First stop band of a dielectric stack of four layers

An infinite stack of period 1 has thicknesses d = 0.4, 0.2, 0.2 and 0.2 and permittivities ε = 1, 12, 16 and 12. Let ν be the period over the vacuum wavelength, and λ = (2πν)². At normal incidence −(p u′)′ = λ w u, with p = 1 and w = ε. Bound the edges ν₁ and ν₂ of the first gap.

Bounds are rounded outwards (lower ones down, upper ones up). Percentages come from the printed numbers, and those after “at least” are rounded down.

The edges are the two lowest antiperiodic eigenvalues λⱼ = 1/xⱼ, and by Hadamard's theorem the period's transfer matrix has (2 + tr T)/4 = Π(1 − λxⱼ). A layer with r = d/p, m = wd and φ² = λrm multiplies (u, pu′) by [[cos φ, r sin φ/φ], [−λm sin φ/φ, cos φ]]. The running product T is a power series with exact rational coefficients, shown here cut short and rounded:

through layer | r | m | T₁₁ | T₁₂ | T₂₁ | T₂₂
1 | 0.4 | 0.4 | 1 − 0.08λ + 0.0010667λ² | 0.4 − 0.010667λ | −0.4λ + 0.010667λ² | 1 − 0.08λ + 0.0010667λ²
2 | 0.2 | 2.4 | 1 − 0.4λ + 0.0384λ² | 0.6 − 0.13867λ | −2.8λ + 0.49067λ² | 1 − 1.28λ + 0.13227λ²
3 | 0.2 | 3.2 | 1 − 1.28λ + 0.34133λ² | 0.8 − 0.608λ | −6λ + 3.008λ² | 1 − 3.52λ + 1.2075λ²
4 | 0.2 | 2.4 | 1 − 2.72λ + 1.3557λ² | 1 − 1.52λ | −8.4λ + 7.712λ² | 1 − 5.68λ + 3.6747λ²

The full, unrounded product has
(2 + tr T)/4 ≈ 1 − 2.1 λ + 1.257600 λ² − 0.2903083 λ³ + 0.03525579 λ⁴ − 0.002640518 λ⁵ + …

The xⱼ are the Green's operator's eigenvalues, all positive, and Newton's identities give its traces sₙ = Σ xⱼⁿ:
s₁ = Σr Σm/4 = 1×8.4/4 = 2.1
s₂ ≈ 2.1 s₁ − 1.257600 × 2 ≈ 1.894800
s₃ ≈ 2.1 s₂ − 1.257600 s₁ + 0.2903083 × 3 ≈ 2.209045
s₄ ≈ 2.1 s₃ − 1.257600 s₂ + 0.2903083 s₁ − 0.03525579 × 4 ≈ 2.724718
s₅ ≈ 2.1 s₄ − 1.257600 s₃ + 0.2903083 s₂ − 0.03525579 s₁ + 0.002640518 × 5 ≈ 3.433054

Since x₁ ≤ s₁, ν₁ ≥ 0.109 (Lyapunov, Krein). The ratio sₙ/sₙ₋₁ bounds x₁ from below, being a weighted mean of the xⱼ. Likewise the roots of (s₃ − xs₂)(s₅ − xs₄) = (s₄ − xs₃)² are Ritz values, and bound x₁ and x₂ from below. From these s₂ to s₅, x² − 1.71756x + 0.564417 ≈ 0, so x₁ ≥ 1.2748 and x₂ ≥ 0.442. Each leaves less of s₅ for the other: x₁⁵ + x₂⁵ ≤ s₅, with x₂ ≤ x₁, gives x₁ ≤ 1.2786 and x₂ ≤ 0.582. The exact traces confirm all four. Without rounding, in terms of ν = 1/(2π√x), and ending at other traces, against a true gap of about 0.084913 (uncertified, from the roots of 2 + tr T):

last trace | ν₁ | ν₂ | share of the gap proved
1 | ≥ 0.109 | ≥ 0.155 | none
2 | [0.135, 0.168] | ≥ 0.161 | none
3 | [0.1394, 0.1475] | ≥ 0.172 | 28.9%
4 | [0.1404, 0.1425] | [0.185, 0.343] | 50.1%
5 | [0.14075, 0.14096] | [0.208, 0.240] | 79.0%
6 | [0.140807, 0.140822] | [0.2215, 0.2279] | 95.0%
7 | [0.1408111, 0.1408123] | [0.2248, 0.2262] | 98.9%
8 | [0.1408114, 0.1408116] | [0.22556, 0.22580] | 99.8%
9 | [0.1408114, 0.1408115] | [0.225694, 0.225739] | 99.96%

Nine traces take 15 ms and forbid 0.1408115 < ν < 0.225694, a band 46% as wide as its central frequency. By their upper bounds, the two edges supply at least 60% and 23% of s₁, and 94% and 5.5% of s₃. The travel time is Σ√(rm) ≈ 0.400 + 0.693 + 0.800 + 0.693, so Bragg's condition gives ν ≈ 0.193, inside the gap.